Beyond T2 with three-electron density matrices: tricarbon monoxide (CCCO) with C2–C3 at 2.6 Å, (8e, 8o)

The model geometry is linear, with these bond lengths in Å: C1–C2 1.28; C2–C3 1.30; C3–O 1.15. From there C2–C3 is set to 2.6 Å, the pieces moving rigidly. H is the Coulomb Hamiltonian of 8 electrons in the 8 natural orbitals of a ¹A₁ CASSCF/cc-pVDZ solution, with 9 inner orbitals (7 a₁, 1 b₁, 1 b₂) kept full. This finite model is defined by its integrals in double precision, and its lower bounds say nothing about the continuum.

Orbitals (C2v labels; main atomic weights; outer means beyond the valence shells):
1 (a₁): σ(C3–O); O 2p 51%, C3 2s 46%
2 (a₁): σ(C2–C3, C3–O); C3 2p 48%, C3 2s 26%
3 (b₁), 4 (b₂): π(C3–O); O 2p 72%, C3 2p 27%
5 (b₁), 6 (b₂): π*(C3–O); C3 2p 68%, O 2p 26%
7 (a₁): σ*(C3–O); C3 2p 38%, O 2p 17%, C3 2s 16%, non-valence 13%
8 (a₁): partly outer σ

The determinant Φ with occupations |22220000⟩ lies at −188.1290 hartree. E is H's lowest singlet eigenvalue, in millihartree (mEh) from there, and −E will be called the correlation energy. How much of the gap that the two-electron conditions leave do the four three-electron conditions close, and which of them matter?

Energy bounds are rounded outwards (lower ones down, upper ones up). The gaps and percentages that follow come from the printed numbers, except the last sentence's shares, which are rounded to add up to 100%.

⟨H⟩ is linear in the one- and two-electron density matrices (the moments), so its minimum under conditions that every state obeys is a lower bound, here certified in interval arithmetic. The minimizing moments are called the optimum. With annihilators a, occupations n = a†a and their total N, ⟨B†B⟩ ≥ 0 for any linear combination B of monomials aa (D), a†a† (Q) or a†a (G). For aaa (T1) or a†aa (T2), the three-electron terms cancel in ⟨B†B + BB†⟩ ≥ 0. The moments are spin-invariant, and obey the sum rules ⟨X(N − 8)⟩ = ⟨XS_z⟩ = 0 for X = 1 or a†a.

Full CI (492 ¹A₁ functions) gives a state Ψ with the leading weights |22220000⟩ 0.932, |22111100⟩ 0.016, |22022000⟩ 0.011, |22200200⟩ 0.011, |21121010⟩ 0.0035, |21210110⟩ 0.0035. Ψ proves E ≤ −151.3265 and is numerically exact, so a lower bound's gap to that is its own slack. With two-electron moments alone:
conditions | E ≥ | gap | gap over −E | seconds
DQG | −164.82 | 13.4935 | 8.9% | 0.1
DQG+T1 | −157.13 | 5.8035 | 3.8% | 0.3
DQG+T1+T2 | −152.132 | 0.8055 | 0.53% | 1.7

T1 and T2 each ask only that a sum of two squares be positive. With three-electron moments as further unknowns, each square can be held positive alone: ⟨B†B⟩ ≥ 0 for B of type aaa (D3) and a†a†a† (Q3), which add up to T1, and a†aa (E3) and a†a†a (F3), which add up to T2. The sum rules, now also with X = a†a†aa, tie the 56 electron triples to the 28 pairs. The unknowns grow from 352 to 4,488, and the new conditions are matrices of these sizes, by spatial symmetry.
operators | a₁ | a₂ | b₁ | b₂
D3, Q3, spin 1/2 | 52 | 32 | 42 | 42
D3, Q3, spin 3/2 | 12 | 16 | 14 | 14
E3, F3, spin 1/2 | 160 | 96 | 128 | 128
E3, F3, spin 3/2 | 64 | 48 | 56 | 56

Each line below adds some of them to DQG+T1+T2. An eigenvalue is the least value of a condition's mean square over B with coefficients of norm 1, and the last column has those below −10⁻⁵ of the conditions left out, at the optimum found. That optimum is uncertified. Its three-electron moments do not enter ⟨H⟩ and need not be unique, so one violated inequality can sometimes be mended at no cost, even where the whole condition cannot.
added | E ≥ | gap over −E | share of the DQG+T1+T2 gap closed | seconds | eigenvalues
D3 and Q3 | −152.132 | 0.53% | 0% | 43 | E3 −0.0066, F3 −0.0070
E3 | −151.545 | 0.14% | 73% | 46 | D3 −0.00001, Q3 −0.00056, F3 −0.00081
F3 | −151.4679 | 0.093% | 82% | 52 | D3 −0.00019, Q3 −0.00002, E3 −0.00040
E3 and F3 | −151.3772 | 0.034% | 94% | 64 | D3 −0.00001, Q3 −0.00001
all four | −151.3755 | 0.032% | 94% | 63 | –

With D3 and Q3, the optimum violates F3, for example on orbitals 3, 4 [π(C3–O)] and 7 [σ*(C3–O)]. For B = a†₃↑a†₄↑a₇↓, B†B = (1−n₃↑)(1−n₄↑)n₇↓ = n₇↓ − n₃↑n₇↓ − n₄↑n₇↓ + n₃↑n₄↑n₇↓ has the mean 0.00032 in Ψ, but −0.00010 in that optimum. T2 lets this pass, because the optimum's ⟨BB†⟩ is about 0.95, which makes up for it. Imposing this inequality alone gains next to nothing.

With E3, the optimum violates F3, for example on orbitals 3, 4 [π(C3–O)] and 5, 6 [π*(C3–O)]. Take B₁ = a†₅↑a†₆↑a₄↓, B₂ = a†₃↑a†₆↑a₄↓, B₃ = a†₃↑a†₆↑a₆↓ and B₄ = a†₃↑a†₄↑a₆↓.
rounded mean of | Ψ | optimum
B₁†B₁ = n₄↓(1−n₅↑)(1−n₆↑) = n₄↓ − n₄↓n₅↑ − n₄↓n₆↑ + n₄↓n₅↑n₆↑ | 0.944365 | 0.944084
B₂†B₂ = (1−n₃↑)n₄↓(1−n₆↑) | 0.015148 | 0.015130
B₃†B₃ = (1−n₃↑)(1−n₆↑)n₆↓ | 0.005427 | 0.005427
B₄†B₄ = (1−n₃↑)(1−n₄↑)n₆↓ | 0.000827 | 0.000911
B₁†B₂ = −n₄↓(1−n₆↑)a†₃↑a₅↑ | 0.002493 | 0.002535
B₁†B₃ = −(1−n₆↑)a†₃↑a†₄↓a₆↓a₅↑ | −0.069807 | −0.069848
B₁†B₄ = a†₄↓a₆↑a₅↑a†₃↑a†₄↑a₆↓ = a†₃↑a†₄↑a†₄↓a₆↓a₆↑a₅↑ | −0.009814 | −0.009991
B₂†B₃ = (1−n₃↑)(1−n₆↑)a†₄↓a₆↓ | −0.001416 | −0.001431
B₂†B₄ = −(1−n₃↑)a†₄↑a†₄↓a₆↓a₆↑ | 0.003164 | 0.003316
B₃†B₄ = −(1−n₃↑)n₆↓a†₄↑a₆↑ | 0.000529 | 0.000575
For B = B₁ + 7B₂ + 17B₃ − 25B₄, the last column gives ⟨B†B⟩ = 0.944084 + 49×0.015130 + 289×0.005427 + 625×0.000911 + 14×0.002535 − 34×0.069848 + 50×0.009991 − 238×0.001431 − 350×0.003316 − 850×0.000575 = −0.006488, against 0.030001 in Ψ. T2 lets this pass, because the optimum's ⟨BB†⟩ is about 555, which makes up for it. Imposing this 4×4 block alone gains next to nothing.

With F3, the optimum violates E3, for example on orbitals 1 [σ(C3–O)], 3 [π(C3–O)], 5 [π*(C3–O)], 7 [σ*(C3–O)] and 8 [partly outer σ]. Take B₁ = a†₃↓a₇↑a₁↑, B₂ = a†₇↓a₈↑a₅↑ and B₃ = a†₅↓a₈↑a₇↑.
rounded mean of | Ψ | optimum
B₁†B₁ = n₁↑(1−n₃↓)n₇↑ = n₁↑n₇↑ − n₁↑n₃↓n₇↑ | 0.001510 | 0.001537
B₂†B₂ = n₅↑(1−n₇↓)n₈↑ | 0.000272 | 0.000236
B₃†B₃ = (1−n₅↓)n₇↑n₈↑ | 0.000135 | 0.000127
B₁†B₂ = a†₁↑a†₇↑a₃↓a†₇↓a₈↑a₅↑ = −a†₁↑a†₇↑a†₇↓a₈↑a₅↑a₃↓ | 0.000096 | 0.000101
B₁†B₃ = −n₇↑a†₁↑a†₅↓a₈↑a₃↓ | 0.000366 | 0.000371
B₂†B₃ = −n₈↑a†₅↑a†₅↓a₇↓a₇↑ | −0.000016 | −0.000104
For B = B₁ − 2B₂ − 3B₃, the last column gives ⟨B†B⟩ = 0.001537 + 4×0.000236 + 9×0.000127 − 4×0.000101 − 6×0.000371 − 12×0.000104 = −0.000254, against 0.001041 in Ψ. T2 lets this pass, because the optimum's ⟨BB†⟩ is about 0.20, which makes up for it. Imposing this 3×3 block alone gains next to nothing.

The optima can be compared with Ψ. In this selection, n with no arrow counts both spins, and S is an orbital's spin.
rounded mean of | Ψ | all four | DQG+T1+T2 | DQG
n₁ | 1.982 | 1.982 | 1.981 | 1.976
n₂ | 1.976 | 1.976 | 1.975 | 1.972
n₃, n₄ | 1.950 | 1.950 | 1.949 | 1.942
n₅, n₆ | 0.053 | 0.054 | 0.055 | 0.061
n₇ | 0.022 | 0.022 | 0.022 | 0.023
n₈ | 0.014 | 0.014 | 0.014 | 0.023
a†₅↑a†₅↓a₃↓a₃↑ | −0.107 | −0.107 | −0.108 | −0.112
a†₈↑a†₈↓a₂↓a₂↑ | −0.053 | −0.053 | −0.053 | −0.079
a†₇↑a†₇↓a₂↓a₂↑ | −0.036 | −0.036 | −0.036 | −0.045
S₃·S₅ | −0.016 | −0.016 | −0.015 | −0.015
S₂·S₇ | −0.006 | −0.006 | −0.006 | −0.006

So −151.3755 ≤ E ≤ −151.3265. The three-electron conditions divide the gap by about 0.8055/0.0490 = 16, for 37 times the run time. What is left is the sum of the certificate's squares in Ψ. In the one found, before rounding, F3 holds 51%, E3 holds 43%, Q3 holds 5% and the others 1%.